13 spin-½ electrons on Haldane's sphere at 2l = 11 with gate-screened repulsion in graphene's n = 1 level, total spin 7/2

N = 13 spin-½ electrons share the 12 orbitals of one Landau level on a sphere, a finite shell with l = 11/2. That is one flux quantum below the value 2l = N − 1 of the ferromagnetic ν = 1 state. With n_m the number of pairs of angular momentum 2l − m (spin triplets for odd m, singlets otherwise), and Haldane's pseudopotentials V_m as coefficients,
H = 0.5859 n₀ + 0.3747 n₁ + 0.2584 n₂ + 0.1708 n₃ + 0.1324 n₄ + 0.1099 n₅ + 0.0953 n₆ + 0.0855 n₇ + 0.0788 n₈ + 0.0743 n₉ + 0.0716 n₁₀ + 0.0703 n₁₁.
These are the rounded values for 1/r − 1/√(r² + 16) (in units of e²/εℓ) in graphene's n = 1 level (equal parts of n = 0 and n = 1), with r the chord in magnetic lengths ℓ and radius √5. There is no neutralizing background. Bound the lowest energy E with total spin S = 7/2.

Bounds are rounded outwards (lower ones down, upper ones up), and the certificate's constant down. Gaps come from the printed numbers.

The 12 numbers n_m ≥ 0 sum to 78, of which S(S + 1)/2 + 3N(N − 2)/8 = 123/2 are triplets. Spread evenly over the pair states they give 17.191, the mean energy of all 13,728 states with S = S_z = 7/2. The best S = 7/2 vector in 783 occupation states (0.1 s) gives E ≤ 16.292. Gaps to the upper bound are given as shares of the 0.899 gained below that mean.

Minimizing ⟨H⟩ over mean n_m, under conditions that every state obeys, bounds E from below. The rank-k density multipole has the square G_k = 13 + 2 Σ R_k(m) n_m ≥ 0, where the 6j symbol in R_k(m) = 12(−1)^m{11/2 11/2 11−m; 11/2 11/2 k} makes it a polynomial in x = (11 − m)(12 − m)/71.5 − 1: R₁ = x, R₂ = (429 x² + 6 x − 143)/280. The spin density gives G′_k = 39 + 2 (Σ_triplet − 3 Σ_singlet) R_k n_m ≥ 0. The eleven holes form h_m = n_m − (1/12) w_m ≥ 0 pairs in a channel of w_m states, so n₀ ≥ 23/12, n₁ ≥ 21/4, n₂ ≥ 19/12 and so on.
With G₁ alone, the minimum 12.202 has n₃ ≈ 53.51, n₄ = 16.5 and n₅ ≈ 7.99, where R₁ ≈ 0.007, −0.217, −0.413 and G₁ = 0.
With G₁ and G₂ alone, the minimum 15.417 has n₁ ≈ 18.71, n₃ ≈ 41.96, n₁₀ = 16.5 and n₁₁ ≈ 0.831, where R₂ ≈ −0.055, −0.510, 0.916, 1.000 and G₁ = G₂ = 0.
With G₁, …, G₃ alone, the minimum 16.049 has n₀ ≈ 10.15, n₁ ≈ 1.13, n₃ ≈ 48.63, n₈ ≈ 6.35 and n₉ ≈ 11.74, where R₃ ≈ 0.363, −0.429, −0.049, −0.167, −0.532 and G₁ = G₂ = G₃ = 0.
With G₁, …, G₆ alone, the minimum 16.065 has n₀ ≈ 10.74, n₃ ≈ 48.91, n₆ ≈ 0.349, n₇ ≈ 7.61, n₁₀ ≈ 5.42 and n₁₁ ≈ 4.98, where R₆ ≈ 0.025, −0.275, 0.340, −0.087, 0.413, 1.000 and G₁ = G₂ = G₃ = G₆ = 0.
Each row gives the bound, and the multipole that its minimum violates most (relative to its constant term), both from unrounded n_m.
conditions | E ≥ | gap | worst multipole | time
G_k, k ≤ 1 | 12.202 | 455% | G₂ = −60 | <1 ms
G_k, k ≤ 2 | 15.417 | 97% | G₃ = −36 | 1 ms
G_k, k ≤ 3 | 16.049 | 27% | G₆ = −25 | 2 ms
G_k, k ≤ 4 | 16.049 | 27% | G₆ = −25 | 2 ms
G_k, k ≤ 5 | 16.049 | 27% | G₆ = −25 | 2 ms
G_k, k ≤ 6 | 16.065 | 25% | G₇ = −42 | 2 ms
G_k, k ≤ 8 | 16.134 | 18% | G₉ = −10 | 4 ms
G_k, k ≤ 10 | 16.137 | 17% | G′₂ = −23 | 5 ms
all G_k, G′_k | 16.137 | 17% | all ≥ 0 | 6 ms
+ holes | 16.143 | 17% | all ≥ 0 | 8 ms
Onsager's choice, subtracting the potential's own multipole expansion, gives 16.134 (gap 18%).

A rounded certificate for the full linear program subtracts
0.14185 G₁ + 0.07107 G₂ + 0.01796 G₃ + 0.00203 G₆ + 0.00178 G₇ + 0.00077 G₈ + 0.00016 G₉ + 0.00001 G′₂ + 0.00071 h₀ + 0.00771 h₂ − 0.00005 (triplets − 123/2)
from H, leaving the constant −3.05296 and pair energies ≥ 0.24608. So E ≥ 78·0.24608 − 3.05296 ≥ 16.141. The best trial state's excess of 0.151 over that sits, by unrounded values, in G₁ (42%), G₂ (20%), h₂ (13%), G₃ (11%), G₇ (5%) and G₆ (5%), with the other 4% in smaller terms. The unrounded certificate, which isn't printed, proves the stronger 16.143.

For cubic O, O†O + OO† has no three-body part, so it constrains the n_m too. Its positivity for O = a†a†a† (T1: 28 blocks up to 4×4, 60 ms) gives 16.156 (gap 15%). Adding O = a†a†a (T2: 33 blocks up to 12×12, 0.1 s) gives 16.201 (gap 10%). In all, 16.201 ≤ E ≤ 16.292, with the lower bound from the run with T2, whose own certificate isn't printed.

The mean n_m for m ≤ 9 at each optimum, and the structure factor from all the unrounded n_m (uncertified):
m | x | spread evenly | linear program | + T1, T2 | best trial
0 | 0.85 | 4.87 | 1.92 | 1.92 | 1.94
1 | 0.54 | 19.57 | 21.39 | 21.11 | 21.42
2 | 0.26 | 4.02 | 1.58 | 3.69 | 4.05
3 | 0.01 | 15.84 | 20.30 | 16.78 | 15.73
4 | −0.22 | 3.17 | 2.21 | 3.94 | 4.10
5 | −0.41 | 12.11 | 11.59 | 11.26 | 11.46
6 | −0.58 | 2.33 | 4.35 | 3.26 | 3.29
7 | −0.72 | 8.39 | 3.67 | 7.45 | 7.77
8 | −0.83 | 1.48 | 5.63 | 2.48 | 2.17
9 | −0.92 | 4.66 | 3.06 | 4.09 | 4.27
G_k/13 for k = 1, …, 11, linear program: 0, 0, 0, 0.45, 0.13, 0, 0, 0, 0, 1.14, 0.81.
+ T1, T2: 0.00, 0.02, 0.05, 0.24, 0.21, 0.20, 0.25, 0.32, 0.41, 0.48, 0.58.
Best trial: 0.03, 0.03, 0.07, 0.13, 0.19, 0.26, 0.32, 0.38, 0.43, 0.47, 0.49.

The same conditions, spin by spin:
S | E ≥ | E ≤
1/2 | 16.233 | 16.248
3/2 | 16.225 | 16.256
5/2 | 16.214 | 16.270
7/2 | 16.201 | 16.292
9/2 | 16.189 | 16.325
11/2 | 16.181 | 16.379
No spin is excluded for the ground state. A Zeeman term −B S_z forces S = 11/2 when B > 0.190.